Weighted clusters for the spin-1 bilinear-biquadratic model on the pendant-spin hexagonal close-packed lattice, J = (1, 1, 1), b = 0.5

Spins 1 sit on the infinite hexagonal close-packed lattice with one extra site hanging from every site. Its 3D cell has four sites (A1, A2, B1, B2), and A1(1,0,0) is A1 shifted by (1,0,0) cells. Each cell's 14 bonds form three symmetry classes:
class 1, J₁ = 1: A1–A1(1,0,0), A1–A1(0,1,0), A1–A1(1,1,0), A2–A2(1,0,0), A2–A2(0,1,0), A2–A2(1,1,0) (in a layer, making sheets)
class 2, J₂ = 1: A1–A2, A1–A2(−1,0,0), A1–A2(0,1,0), A1–A2(0,0,−1), A1–A2(−1,0,−1), A1–A2(0,1,−1) (between layers, making a connected net)
class 3, J₃ = 1: A1–B1, A2–B2 (to the pendant sites, making dimers)
H = Σ J [Sᵢ·Sⱼ + b (Sᵢ·Sⱼ)²] counts each bond once, with b = 0.5 and ħ = 1. Bound the ground-state energy per site, e.

Bounds are rounded outwards (lower ones down, upper ones up), and a tiny safety margin can shift even round values. Unless stated otherwise, gaps and percentages come from the printed numbers.

Let c₁, c₂, c₃ be the means of ⟨S·S⟩ over each class and q₁, q₂, q₃ those of ⟨(S·S)²⟩ over each class. Then e = 1.5 c₁ + 1.5 c₂ + 0.5 c₃ + 0.75 q₁ + 0.75 q₂ + 0.25 q₃. One bond has S·S = −2, −1, 1 at total spin 0, 1, 2, with levels 0, −0.5, 1.5. Term by term, e ≥ −(7/2) × 0.5 = −1.7500.

Any state bounds e from above. These repeat a unit along the given cell vectors, perhaps with commuting or disjoint gates on top, so that interval arithmetic can evaluate them on the infinite lattice.
optimized unit | repeated by | e ≤
16 unentangled spins | (2,0,0) (0,2,0) (0,0,1) | 1.1667
one 10-site and six 1-site clusters | (2,0,0) (0,2,0) (0,0,1) | 1.0972
one 10-site and six 1-site clusters joined by two 3-site and two 2-site gates | (2,0,0) (1,2,0) (0,0,1) | 1.0670

For Anderson's cluster bound, spread one cell's total couplings, 6 for c₁, 6 for c₂, 2 for c₃, 3 for q₁, 3 for q₂ and 1 for q₃, over the matching terms in a cluster, to make an operator W. Averaged over its symmetry copies, ⟨W⟩ = 4e in the ground state, so e ≥ λ/4 for its lowest eigenvalue λ. The weights can be tuned, and other terms added with weights that cancel over equivalent places, since neither changes that average. These are five of 21 clusters tried with tuned weights, each the best trade-off of bound and simplicity in its size range, except IV, picked as a weaker contrast:
I, a tetrahedron with one of its 29 neighbours: A1, A2, A2(−1,0,0), A2(0,1,0), B1
II, a class-1 triangle with three of its 26 neighbours: A1, A1(1,0,0), A1(0,−1,0), B1(1,0,0), A2, A2(0,0,−1)
III, a class-1 bond with six of its 20 neighbours: A1, A1(1,0,0), A1(0,−1,0), A1(1,1,0), A2, A2(0,0,−1), B1, B1(1,0,0)
IV, A1 with seven of its 13 neighbours: A1, B1, A2, A2(−1,0,0), A2(0,1,0), A2(0,0,−1), A2(−1,0,−1), A2(0,1,−1)
V, a class-1 triangle with five of its 26 neighbours and two further sites: A1, A1(1,0,0), A1(0,−1,0), A2, A2(0,0,−1), B2, B2(0,0,−1), B1, B1(1,0,0), B1(0,−1,0)

The table has certified lower bounds on e, with the number of free weights in brackets. The gap is from a row's best bound to the best trial state's energy, relative to 1.2663, that state's depth below the infinite-temperature energy 7/3.
cluster | sites | bonds by class | equal weights | tuned weights | added pair terms | added four-site terms | gap | seconds
I | 5 | 3+3+1 | −0.0001 | none free | none free | none free | 84% | <0.1
II | 6 | 3+6+1 | 0.2038 | 0.3530 (4) | none free | 0.3554 (7) | 56% | 0.4
III | 8 | 5+6+2 | 0.2301 | 0.4387 (6) | 0.4435 (10) | 0.4550 (21) | 48% | 2
IV | 8 | 6+6+1 | −0.0001 | none free | none free | none free | 84% | 0.1
V | 10 | 3+6+5 | 0.3054 | 0.4267 (2) | 0.4349 (4) | not run | 50% | 13
On III, tuned weights close 25% of the gap from 0.2301, added pair terms 0.57% and added four-site terms 1.4%. The 6 sites of II beat the 8 of IV by 0.3555.

Number the sites of III from 1 to 8. Each row's terms share its weight evenly.
for | terms | equal weight | mean in a ground state of that W | tuned weight
c₁ | 1–2 | 1.2 | 0.646 | 1.999
c₁ | 1–3, 2–3 | 2.4 | −0.533 | 3.009
c₁ | 1–4, 2–4 | 2.4 | −1.073 | 0.992
c₂ | 1–5, 1–6, 2–5, 2–6 | 4 | −0.859 | 4.958
c₂ | 3–5, 3–6 | 2 | −0.541 | 1.042
c₃ | 1–7, 2–8 | 2 | −1.123 | 2
q₁ | 1–2 | 0.6 | 1.115 | 0.855
q₁ | 1–3, 2–3 | 1.2 | 1.218 | 1.001
q₁ | 1–4, 2–4 | 1.2 | 1.904 | 1.144
q₂ | 1–5, 1–6, 2–5, 2–6 | 2 | 1.680 | 2.745
q₂ | 3–5, 3–6 | 1 | 1.046 | 0.255
q₃ | 1–7, 2–8 | 1 | 1.941 | 1
Equal weights let c₁ be −1.073 on 1–4 but 0.646 on the equivalent 1–2. Tuning gives these two terms the weights 0.50 and 2.0, and both means become −0.321 in a mixture of the tuned W's lowest states. For total Sᶻ = 0, 1, 2, 3, 4, W's lowest levels are 1.7549, 1.7549, 1.7549, 1.8124, 1.8985, and no other sector goes below the least of them. With these rounded weights, interval Cholesky factorization proves W ≥ 1.7548, so e ≥ 0.4387.

That optimum still tells apart operators that the lattice makes equivalent. Added terms equalize the sets (a) and (b) in turn.
set | added terms | mean just before its turn | weight
(a) | S·S on 1–8, 2–7 | 0.396 | 0.219
(a) | S·S on 3–7, 3–8 | −0.056 | −0.217
(a) | S·S on 4–7, 4–8 | 0.203 | −0.002
(b) | (S·S)² on 1–8, 2–7 | 1.274 | 0.347
(b) | (S·S)² on 3–7, 3–8 | 1.220 | −0.365
(b) | (S·S)² on 4–7, 4–8 | 1.257 | 0.018
The twelve earlier weights are now 2.147, 3.036, 0.817, 4.543, 1.457, 2, 1.039, 1.035, 0.926, 2.582, 0.418, 1. With this rounding, W ≥ 1.7739, so e ≥ 0.4434, a gain of 0.0047. With unrounded weights, the two steps bring 51% and 49% of the gain. The table's 0.4435 comes from a separate certificate, with the weights tuned to seven decimals.

The best lower bound is the table's entry for III with added four-site terms, whose certificate isn't printed. So 0.4550 ≤ e ≤ 1.0670, which is 0.0997 to 0.7117 below the unentangled state's 1.1667.
uncertified mean | optimum of cluster III | best trial state | difference × coefficient in e
c₁ | −0.3087 | −0.3477 | −0.0585
c₂ | −0.6004 | −0.3492 | 0.3768
c₃ | −0.7764 | −1.0396 | −0.1316
q₁ | 1.3307 | 1.4263 | 0.0717
q₂ | 1.1935 | 1.4263 | 0.1746
q₃ | 1.2551 | 1.9707 | 0.1789
The last column adds up to 0.6119, which differs from cluster III's gap of 0.6120 owing to rounding.

Retuning cluster III, without added terms, at other values of b gives these bounds, beside some of its uncertified means:
b | e ≥ | q₁ | q₂ | q₃
−0.1 | −2.8841 | 1.71 | 1.76 | 2.70
0.1 | −1.6333 | 1.54 | 1.56 | 2.55
0.3 | −0.5181 | 1.40 | 1.35 | 1.87
0.7 | 1.3041 | 1.28 | 1.16 | 1.18
0.9 | 2.1474 | 1.26 | 1.14 | 1.14
1.3 | 3.7915 | 1.22 | 1.13 | 1.05
Used as a trial state at another b, the original ground state has energy e + (1.5 q₁ + 1.5 q₂ + 0.5 q₃)(b − 0.5), which can't be below that row's bound. Since e ≤ 1.0670, b = −0.1 gives 1.5 q₁ + 1.5 q₂ + 0.5 q₃ ≤ (−2.8841 − 1.0670)/(−0.6) ≤ 6.586.